A quantum dot of 15 unit cubes in three layers

Layer 1:
· · A · ·
B C D E ·
· · · F G
· · · · ·

Layer 2:
· · · · ·
H I J · ·
K L · · ·
M N · · ·

Layer 3:
· · · · ·
· · · · ·
· O · · ·
· · · · ·

Layers are stacked along z, with x to the right and y up the page. Bound the lowest eigenvalue λ of the continuum −∇² in the union of A to O, with ψ = 0 on its surface. Where is the coarse lower bound's slack?

Bounds are rounded outwards (lower ones down, upper ones up). Gaps come from the printed bounds.

Enlarging the dot lowers λ, so the enclosing 5×4×3 box gives λ ≥ π²(1/25 + 1/16 + 1/9) ≥ 2.108. The ball of the same volume 15, with a radius just under 1.5300, lies lower too (Faber–Krahn), so λ ≥ π²/1.5300² ≥ 4.216. Along a wall-to-wall chord of length ℓ, the kinetic energy is at least π²/ℓ² per unit probability. Summed over the axis-parallel chords through a point, 1/ℓ² is 1/9 + 1/9 + 1/4 = 17/36 in H and I; 1/16 + 1/4 + 1/4 = 9/16 in D; 1/9 + 1/4 + 1/4 = 11/18 in L; 1/16 + 1/4 + 1 = 21/16 in B, C and E; 1/9 + 1/4 + 1 = 49/36 in J, K, M and N; 1/4 + 1/4 + 1 = 3/2 in F; and no less in A, G and O. So λ ≥ 17π²/36 ≥ 4.660.

A plane section, which costs at least its own lowest level (certified separately), can replace two of the chords. Each cube then pays for its section and for the chord normal to it.

normal | sections and their lower bounds | a cheapest cube | λ ≥
x | CILNO 7.68; BHKM 9.35; ADJ 9.58; EF 12.33; G 19.73 | C: 7.68 + π²/16 | 8.29
y | BCDEHIJ 3.49; KLO 9.58; FG, MN 12.33; A 19.73 | H: 3.49 + π²/9 | 4.58
z | HIJKLMN 3.47; ABCDEFG 7.50; O 19.73 | H: 3.47 + π²/4 | 5.93

The inscribed 3×1×2 box BCDHIJ gives λ ≤ 49π²/36 ≤ 13.44. A better trial state mixes the normalized ground states of four boxes, each extended by zero: u₁ on BCDHIJ (3×1×2, level 13.44), u₂ on HIKLMN (2×3×1, level 13.44), u₃ on AD (1×2×1, level 22.21) and u₄ on LO (1×1×2, level 22.21). Where they overlap, (∫uᵢuⱼ, ∫∇uᵢ·∇uⱼ) is (0.174, 0.812) for u₁u₂; (0.129, 0.779) for u₁u₃; (0.258, 1.56) for u₂u₄. These are rounded to the safe side, and ψ = 9u₁ + 10u₂ + u₃ + 2u₄ has ∫ψ² ≥ 229.962 and ∫|∇ψ|² ≤ 2766.272, so λ ≤ 12.03.

Hersch's method gives each shared face its own number p, and adds p∫ψ² over that face to the energy on one side and −p∫ψ² on the other, which changes nothing in total. Each cube then separates into intervals with these Robin coefficients at their ends (∞ at walls), and λ is at least the lowest cube's level. The table gives each interval's two coefficients and its ground state, with rounded constants and coordinates measured within the cube, and adds up the exact levels, each rounded down.

cube | x ends: ground state | y | z | level ≥
A | (∞, ∞): sin(πx) | (−3.1, ∞): sinh(3.09(1−y)) | (∞, ∞): sin(πz) | 9.86 − 9.54 + 9.86 = 10.18
B | (∞, −0.4): sin(1.26x) | (∞, ∞): sin(πy) | (∞, −1.5): sinh(1.29z) | 1.59 + 9.86 − 1.66 = 9.79
C | (0.4, 0.4): cos(0.866x − 0.43) | (∞, ∞): sin(πy) | (∞, −1.2): sinh(0.790z) | 0.74 + 9.86 − 0.63 = 9.97
D | (−0.4, 2.4): sin(0.783(1−x) + 0.32) | (∞, 3.1): sin(2.47y) | (∞, 0.4): sin(1.79z) | 0.61 + 6.09 + 3.20 = 9.90
E | (−2.4, ∞): sinh(2.36(1−x)) | (2.5, ∞): sin(2.38(1−y)) | (∞, ∞): sin(πz) | −5.56 + 5.66 + 9.86 = 9.96
F | (∞, 3.1): sin(2.47x) | (∞, −2.5): sinh(2.46y) | (∞, ∞): sin(πz) | 6.09 − 6.08 + 9.86 = 9.87
G | (−3.1, ∞): sinh(3.09(1−x)) | (∞, ∞): sin(πy) | (∞, ∞): sin(πz) | −9.54 + 9.86 + 9.86 = 10.18
H | (∞, −0.5): sin(1.17x) | (0.7, ∞): sin(1.92(1−y)) | (1.5, ∞): sin(2.17(1−z)) | 1.35 + 3.68 + 4.72 = 9.75
I | (0.5, 1.5): cos(1.25x − 0.38) | (0.8, ∞): sin(1.96(1−y)) | (1.2, ∞): sin(2.09(1−z)) | 1.57 + 3.83 + 4.37 = 9.77
J | (−1.5, ∞): sinh(1.29(1−x)) | (∞, ∞): sin(πy) | (−0.4, ∞): sin(1.26(1−z)) | −1.66 + 9.86 + 1.59 = 9.79
K | (∞, −0.9): sin(0.542x) | (1.5, −0.7): sinh(0.445y + 0.31) | (∞, ∞): sin(πz) | 0.29 − 0.20 + 9.86 = 9.95
L | (0.9, ∞): sin(1.99(1−x)) | (1.9, −0.8): sinh(0.556y + 0.30) | (∞, 3.1): sin(2.47z) | 3.97 − 0.31 + 6.09 = 9.75
M | (∞, −0.4): sin(1.26x) | (∞, −1.5): sinh(1.29y) | (∞, ∞): sin(πz) | 1.59 − 1.66 + 9.86 = 9.79
N | (0.4, ∞): sin(1.79(1−x)) | (∞, −1.9): sinh(1.80y) | (∞, ∞): sin(πz) | 3.20 − 3.24 + 9.86 = 9.82
O | (∞, ∞): sin(πx) | (∞, ∞): sin(πy) | (−3.1, ∞): sinh(3.09(1−z)) | 9.86 + 9.86 − 9.54 = 10.18

Hence λ ≥ 9.75, set by H and L, which beats the planes' 8.29. Subdividing tightens this. Each row below uses the optimal p on its grid for the lower bound, and Rayleigh–Ritz with piecewise triquadratic functions for the upper one. Graded parts grow as 1:3:5 from both ends.

parts per side | numbers p | functions | lower | upper | gap/upper | time
1 | 18 | 37 | 9.84 | 11.31 | 13% | 10 ms
2 equal | 252 | 579 | 10.26 | 11.12 | 7.7% | 50 ms
4 equal | 2448 | 6055 | 10.62 | 11.02 | 3.6% | 0.5 s
4 graded | 2448 | 6055 | 10.72 | 11.00 | 2.5% | 0.6 s
6 graded | 8748 | 22187 | 10.84 | 10.98 | 1.3% | 3.6 s

With undivided cubes, the best p makes all 15 levels equal, and their Lagrange multipliers act as probabilities. On the best trial state the 15 inequalities have a total slack of 10.98 − 9.84 ≈ 1.1. The shares, uncertified, are:

cube | multiplier | trial probability | slack
I | 29.8% | 31.3% | 40.1%
L | 19.5% | 17.0% | 25.8%
H | 12.9% | 16.6% | 14.7%
C | 11.0% | 10.7% | 4.2%
K | 9.3% | 9.8% | 3.1%
B | 4.0% | 4.7% | 2.0%
D | 5.2% | 3.4% | 5.3%
J | 3.9% | 3.3% | 1.8%
N | 1.0% | 1.3% | 0.3%
M | 0.7% | 1.0% | <0.1%
O | 1.9% | 0.7% | 2.0%
A | 0.5% | 0.1% | 0.5%
the other three together | 0.3% | 0.1% | 0.2%